Spectral gap of a quantum graph with nine vertices and 16 wires

The wires are AC, BI, DF, DG, EG, FI, GH of length 1; AB, AD, AH, BE, CF, CH, EF, FG, HI of length 2. The Hamiltonian is −d²/dx², with ψ continuous and outgoing slopes that add up to zero at each vertex, so λ₁ = 0. Bound the gap λ₂. Does an extra wire raise it or lower it?

Bounds are rounded outwards (lower ones down, upper ones up). Percentages and ratios come from the printed bounds.

No single cut disconnects the graph, so rearrangement compares it with a ring of the same length 25: λ₂ ≥ 4π²/625 ≥ 0.0631.

From above, take ψ linear on each wire, with A = −11, B = 5, C = −12, D = 2, E = 12, F = 5, G = 5, H = −6, I = 4.

wire | ℓ | ∫ψ′² | ∫ψ | ∫ψ²
AB | 2 | 128 | −6 | 182/3
AC | 1 | 1 | −23/2 | 397/3
AD | 2 | 169/2 | −9 | 206/3
AH | 2 | 25/2 | −17 | 446/3
BE | 2 | 49/2 | 17 | 458/3
BI | 1 | 1 | 9/2 | 61/3
CF | 2 | 289/2 | −7 | 218/3
CH | 2 | 18 | −18 | 168
DF | 1 | 9 | 7/2 | 13
DG | 1 | 9 | 7/2 | 13
EF | 2 | 49/2 | 17 | 458/3
EG | 1 | 49 | 17/2 | 229/3
FG | 2 | 0 | 10 | 50
FI | 1 | 1 | 9/2 | 61/3
GH | 1 | 121 | −1/2 | 31/3
HI | 2 | 50 | −2 | 56/3
all | 25 | 1355/2 | −5/2 | 3535/3

With its mean removed, λ₂ ≤ (1355/2)/(3535/3 − (−5/2)²/25) = 8130/14137 ≤ 0.5751.

On all such functions, ∫ψ′² − 0.57∫ψ² has the diagonal (1.17, 1.05, 1.05, 1.74, 1.05, 1.98, 2.55, 1.17, 1.74) and the off-diagonals −1.095 for ℓ = 1 and −0.69 for ℓ = 2. Of its pivots 1.17, 0.643, −0.623, 2.86, 0.891, 2.74, 1.25, 0.591, 0.258, one is negative, so these functions' gap exceeds 0.57. The rest of a general ψ vanishes at the vertices, adds its energy without a cross term, and costs at least π²/4. By Cauchy–Schwarz, 1/λ₂ ≤ 1/0.57 + 4/π², so λ₂ ≥ 0.4630. Dividing the wires into equal elements, the same two arguments give:

length | nodes | lower | upper | width/upper | time
1 | 18 | 0.496 | 0.523 | 5.2% | 2 ms
1/2 | 43 | 0.5002 | 0.5068 | 1.3% | 4 ms
1/4 | 93 | 0.5011 | 0.5028 | 0.34% | 9 ms
1/8 | 193 | 0.50137 | 0.50178 | 0.082% | 20 ms

On a wire of length ℓ, a solution of energy k² is fixed by its end values, which allows an exact count. The number of levels below k² is Σ⌊kℓ/π⌋ plus the number of negative Gaussian pivots of the vertex matrix with diagonal Σ cot kℓ and off-diagonals −1/sin kℓ.

Here every kℓ is below π, so only the pivots count.

k | pivots, A to I | count
0.70812 | 1.64, 0.853, −1.03, 4.06, 1.24, 3.79, 1.82, 0.660, 0.0017 | 1
0.70813 | 1.64, 0.853, −1.03, 4.06, 1.24, 3.79, 1.82, 0.659, −0.00021 | 2

The count alone gives 0.501433 ≤ λ₂ ≤ 0.501449, and its lower bound is 7.9 times the first one.

An extra wire adds both a connection and some length. The same count is repeated for four of the 36 pairs of vertices, starting where the trial ψ differs most.

added | ℓ | trial ψ at its vertices | new λ₂ ≥ | new λ₂ ≤ | change of midpoint
CE | 1 | −12, 12 | 0.65091 | 0.65092 | +30%
CE | 3 | −12, 12 | 0.55667 | 0.55668 | +11%
CE | 8 | −12, 12 | 0.16183 | 0.16184 | −68%
AI | 1 | −11, 4 | 0.54699 | 0.54700 | +9.1%
AI | 3 | −11, 4 | 0.48871 | 0.48872 | −2.5%
AI | 8 | −11, 4 | 0.16428 | 0.16429 | −67%
BE | 1 | 5, 12 | 0.47626 | 0.47627 | −5.0%
BE | 3 | 5, 12 | 0.38295 | 0.38296 | −24%
BE | 8 | 5, 12 | 0.14594 | 0.14595 | −71%
BI | 1 | 5, 4 | 0.49188 | 0.49189 | −1.9%
BI | 3 | 5, 4 | 0.39937 | 0.39938 | −20%
BI | 8 | 5, 4 | 0.14236 | 0.14237 | −72%

Among these, the largest rise is 30%, for CE of length 1, and the largest fall is 72%, for BI of length 8.